Two-electron density-matrix bounds for the fulvene radical anion (C₆H₆⁻) with C1–C2 at 2 Å, (9e, 8o)

The model geometry is planar C2v, with these bond lengths in Å: C1–C2 1.38; C2–C3, C2–C6 1.43; C3–C4, C5–C6 1.38; C4–C5 1.41; C1–H1, C1–H2 1.08; C3–H3, C6–H6 1.08; C4–H4, C5–H5 1.09. Angles: C3–C2–C1 127°, H1–C1–C2 122°, H3–C3–C2 125°, H4–C4–C3 126°. From there C1–C2 is set to 2 Å, the pieces moving rigidly. H is the Coulomb Hamiltonian of 9 electrons in the 8 natural orbitals of a ²B₁ CASSCF/6-31G solution, with 17 inner orbitals (10 a₁, 7 b₂) kept full. This finite model is defined by its integrals in double precision, and its lower bounds say nothing about the continuum.

Orbitals (C2v labels; main atomic weights):
1 (b₁): π(C–C); C4/C5 2p 53%, C3/C6 2p 35%
2 (a₂): π(C3–C4, C5–C6); C3/C6 2p 70%, C4/C5 2p 29%
3 (b₁): π(C–C); C2 2p 47%, C4/C5 2p 35%
4 (a₁): σ(C1–C2); C1 2p 41%, C2 2p 33%
5 (b₁): C1 2pπ
6 (a₁): σ*(C1–C2); C2 2p 38%, C1 2p 28%, C2 2s 16%
7 (b₁): π*(C2–C3, C2–C6); C3/C6 2p 50%, C2 2p 40%
8 (a₂): π*(C–C); C4/C5 2p 70%, C3/C6 2p 29%

The determinant Φ with occupations |22221000⟩ and unpaired spins up lies at −230.4228 hartree. E is H's lowest doublet eigenvalue, in millihartree (mEh) from there, and −E will be called the correlation energy. How closely does each positivity condition bound E, and what does it forbid?

Energy bounds are rounded outwards (lower ones down, upper ones up). The gaps and percentages that follow come from the printed numbers, and are rounded down where marked ≥.

⟨H⟩ is linear in the one- and two-electron density matrices (the moments), so its minimum under conditions that every state obeys is a lower bound, here certified in interval arithmetic. The minimizing moments are called the optimum. With annihilators a, occupations n = a†a and their total N, ⟨B†B⟩ ≥ 0 for any linear combination B of monomials aa (D), a†a† (Q) or a†a (G). For aaa (T1) or a†aa (T2), the three-electron terms cancel in ⟨B†B + BB†⟩ ≥ 0. With S_z = S = 1/2, the sum rules are ⟨X(N↑ − 5)⟩ = ⟨X(N↓ − 4)⟩ = ⟨XS₊⟩ = 0 for X = 1 or a†a. They fix 10 ↑↑, 20 ↑↓ and 6 ↓↓ electron pairs, and 3, 12 and 6 hole pairs. The 876 distinct moments fill blocks of these sizes.
operators | A₁ | A₂ | B₁ | B₂
D, Q, ΔS_z = 0 | 24 | 8 | 16 | 16
D, Q, ΔS_z = ±1 | 8 | 4 | 8 | 8
G, ΔS_z = 0 | 48 | 16 | 32 | 32
G, ΔS_z = ±1 | 24 | 8 | 16 | 16
T1, ΔS_z = ±1/2 | 56 | 56 | 64 | 48
T1, ΔS_z = ±3/2 | 14 | 14 | 12 | 16
T2, ΔS_z = ±1/2 | 184 | 184 | 224 | 144
T2, ΔS_z = ±3/2 | 56 | 56 | 64 | 48

H couples Φ by V = 160 mEh to a function with occupations |22201200⟩ that lies Δ = 836 above it, so those two alone reach about Δ/2 − √(V² + Δ²/4) = −30. Full CI (616 ²B₁ functions) gives a state Ψ with the leading weights |22221000⟩ 0.888, |22201200⟩ 0.028, |22211100⟩ 0.011, |22021020⟩ 0.0087, |11221011⟩ 0.0087, |21121011⟩ 0.0074 and occupations 1.973, 1.951, 1.944, 1.917, 1.005, 0.084, 0.068, 0.059. Ψ proves E ≤ −91.591 and is numerically exact, so a lower bound's gap to that is its own slack. Among cheaper upper bounds, CISD (79 functions) gives −85.4, CISDT (258 functions) gives −86.8 and CISDTQ (478 functions) gives −91.469, with excitations counted by orbital occupations.

In the ladder, Pauli caps each spin orbital at one electron. An eigenvalue is the least value of a condition's mean square over B with coefficients of norm 1, and the last column has those below −10⁻⁵ of the next two conditions, at each optimum.
conditions | E ≥ | gap | gap over −E | seconds | eigenvalues
D | −4409 | 4317.409 | 4714% | 0.2 | Q −3.5, G −16
D+Pauli | −3010 | 2918.409 | 3186% | 0.2 | Q −1.0, G −6.5
DQ | −660 | 568.409 | 621% | 0.2 | G −2.0, T1 −0.49
DG | −124.7 | 33.109 | 36% | 0.4 | Q −0.061, T1 −0.050
DQG | −107.89 | 16.299 | 18% | 0.4 | T1 −0.017, T2 −0.024
DQG+T1 | −96.84 | 5.249 | 5.7% | 0.8 | T2 −0.0084
DQG+T2 | −92.267 | 0.676 | 0.74% | 5.7 | T1 −0.00032
DQG+T1+T2 | −92.227 | 0.636 | 0.69% | 6.4 | –

D alone lets orbital 4 [σ(C1–C2)] hold 4.29 electrons, and Pauli closes 32% of the D gap.

The D+Pauli optimum violates Q, for example on orbital 4 [σ(C1–C2)]. For B = a†₄↑a†₄↓, B†B = (1−n₄↑)(1−n₄↓) = 1 − n₄↑ − n₄↓ + n₄↑n₄↓ has the mean 0.031 in Ψ, but −0.945 in that optimum. In all, Q closes 81% of the D+Pauli gap. Imposing this inequality alone gives E ≥ −2768, or 10% of the gain from Q.

The DQ optimum violates G, for example on orbitals 5 [C1 2pπ] and 7 [π*(C2–C3, C2–C6)]. For B = a†₅↓a₇↑, B†B = (1−n₅↓)n₇↑ = n₇↑ − n₅↓n₇↑ has the mean 0.032 in Ψ, but −0.534 in that optimum. In all, G closes 97% of the DQ gap. Imposing this inequality alone gives E ≥ −657, or 0.5% of the gain from G. All of G on these 2 orbitals gives E ≥ −655, or 0.9% of that gain.

The DG optimum violates Q, for example on orbitals 4 [σ(C1–C2)] and 6 [σ*(C1–C2)]. For B = a†₄↑a†₆↑, B†B = (1−n₄↑)(1−n₆↑) = 1 − n₄↑ − n₆↑ + n₄↑n₆↑ has the mean 0.001 in Ψ, but −0.012 in that optimum. In all, Q closes 51% of the DG gap. Imposing this inequality alone gives E ≥ −123.4, or 7.7% of the gain from Q. All of Q on these 2 orbitals gives E ≥ −122.7, or 12% of that gain.

The DQG optimum violates T1, for example on orbitals 4 [σ(C1–C2)], 5 [C1 2pπ] and 6 [σ*(C1–C2)]. For B = a₆↓a₅↓a₄↓ (braces are anticommutators), {B†, B} = n₄↓n₅↓n₆↓ + (1−n₄↓)(1−n₅↓)(1−n₆↓) = 1 − n₄↓ − n₅↓ − n₆↓ + n₄↓n₅↓ + n₄↓n₆↓ + n₅↓n₆↓ has the mean 0.001 in Ψ, but −0.007 in that optimum. In all, T1 closes 68% of the DQG gap. Imposing this inequality alone gives E ≥ −107.72, or 1.5% of the gain from T1. All of T1 on these 3 orbitals gives E ≥ −107.14, or 6.8% of that gain.

The DQG optimum violates T2, for example on orbitals 2 [π(C3–C4, C5–C6)], 4 [σ(C1–C2)] and 6 [σ*(C1–C2)]. For B = a†₂↓a₆↑a₄↑, {B†, B} = (1−n₂↓)n₄↑n₆↑ + n₂↓(1−n₄↑)(1−n₆↑) = n₂↓ − n₂↓n₄↑ − n₂↓n₆↑ + n₄↑n₆↑ has the mean 0.001 in Ψ, but −0.007 in that optimum. In all, T2 closes 96% of the DQG gap. Imposing this inequality alone gains next to nothing. All of T2 on these 3 orbitals gives E ≥ −107.79, or 0.6% of the gain from T2.

The DQG+T1 optimum violates T2, for example on orbitals 3 [π(C–C)], 4 [σ(C1–C2)], 5 [C1 2pπ], 6 [σ*(C1–C2)] and 7 [π*(C2–C3, C2–C6)]. Take B₁ = a†₅↓a₅↑a₄↑, B₂ = a†₃↓a₇↑a₄↑ and B₃ = a†₄↓a₆↑a₄↑.
rounded mean of | Ψ | DQG+T1
{B₁†, B₁} = n₄↑n₅↑(1−n₅↓) + (1−n₄↑)(1−n₅↑)n₅↓ = n₅↓ + n₄↑n₅↑ − n₄↑n₅↓ − n₅↑n₅↓ | 0.9463 | 0.9373
{B₂†, B₂} = (1−n₃↓)n₄↑n₇↑ + n₃↓(1−n₄↑)(1−n₇↑) | 0.0447 | 0.0441
{B₃†, B₃} = n₄↑(1−n₄↓)n₆↑ + (1−n₄↑)n₄↓(1−n₆↑) | 0.0097 | 0.0106
{B₁†, B₂} = −[n₄↑ + (1−n₄↑)]a†₃↓a†₅↑a₇↑a₅↓ = −a†₃↓a†₅↑a₇↑a₅↓ | −0.0365 | −0.0462
{B₁†, B₃} = −[n₄↑ + (1−n₄↑)]a†₄↓a†₅↑a₆↑a₅↓ = −a†₄↓a†₅↑a₆↑a₅↓ | −0.0854 | −0.0919
{B₂†, B₃} = −[n₄↑ + (1−n₄↑)]a†₄↓a†₇↑a₆↑a₃↓ = −a†₄↓a†₇↑a₆↑a₃↓ | 0.0110 | 0.0162
For B = B₁ − 2B₂ + 9B₃, the last column gives ⟨B†B + BB†⟩ = 0.9373 + 4×0.0441 + 81×0.0106 + 4×0.0462 − 18×0.0919 − 36×0.0162 = −0.0803, against 0.1236 in Ψ. In all, T2 closes 88% of the DQG+T1 gap. Imposing this 3×3 block alone gives E ≥ −96.78, or 1.3% of the gain from T2. All of T2 on these 5 orbitals gives E ≥ −96.42, or 9.1% of that gain.

The optima's moments, here and above, are uncertified. In this selection, n with no arrow counts both spins, and S is an orbital's spin.
rounded mean of | Ψ | DQG+T1+T2 | DQG+T1 | DQG | DQ
n₁ | 1.973 | 1.972 | 1.969 | 1.958 | 1.487
n₂ | 1.951 | 1.949 | 1.940 | 1.919 | 1.257
n₃ | 1.944 | 1.940 | 1.933 | 1.919 | 1.303
n₄ | 1.917 | 1.915 | 1.911 | 1.907 | 1.192
n₅ | 1.005 | 1.007 | 1.010 | 1.023 | 1.019
n₆ | 0.084 | 0.086 | 0.097 | 0.121 | 0.988
n₇ | 0.068 | 0.070 | 0.073 | 0.082 | 0.749
n₈ | 0.059 | 0.060 | 0.067 | 0.070 | 1.005
a†₆↑a†₆↓a₄↓a₄↑ | −0.169 | −0.169 | −0.172 | −0.174 | −0.012
a†₇↑a†₇↓a₃↓a₃↑ | −0.095 | −0.095 | −0.093 | −0.101 | −0.142
a†₈↑a†₈↓a₂↓a₂↑ | −0.084 | −0.085 | −0.085 | −0.099 | 0.001
S₁·S₂ | −0.007 | −0.008 | −0.009 | −0.011 | −0.009
S₅·S₆ | −0.006 | −0.006 | −0.007 | −0.005 | −0.006

So −92.227 ≤ E ≤ −91.591. CISD provably holds at least 85.4/107.89 ≥ 79.1% of the correlation energy by DQG, and 85.4/92.227 ≥ 92.5% by DQG+T1+T2.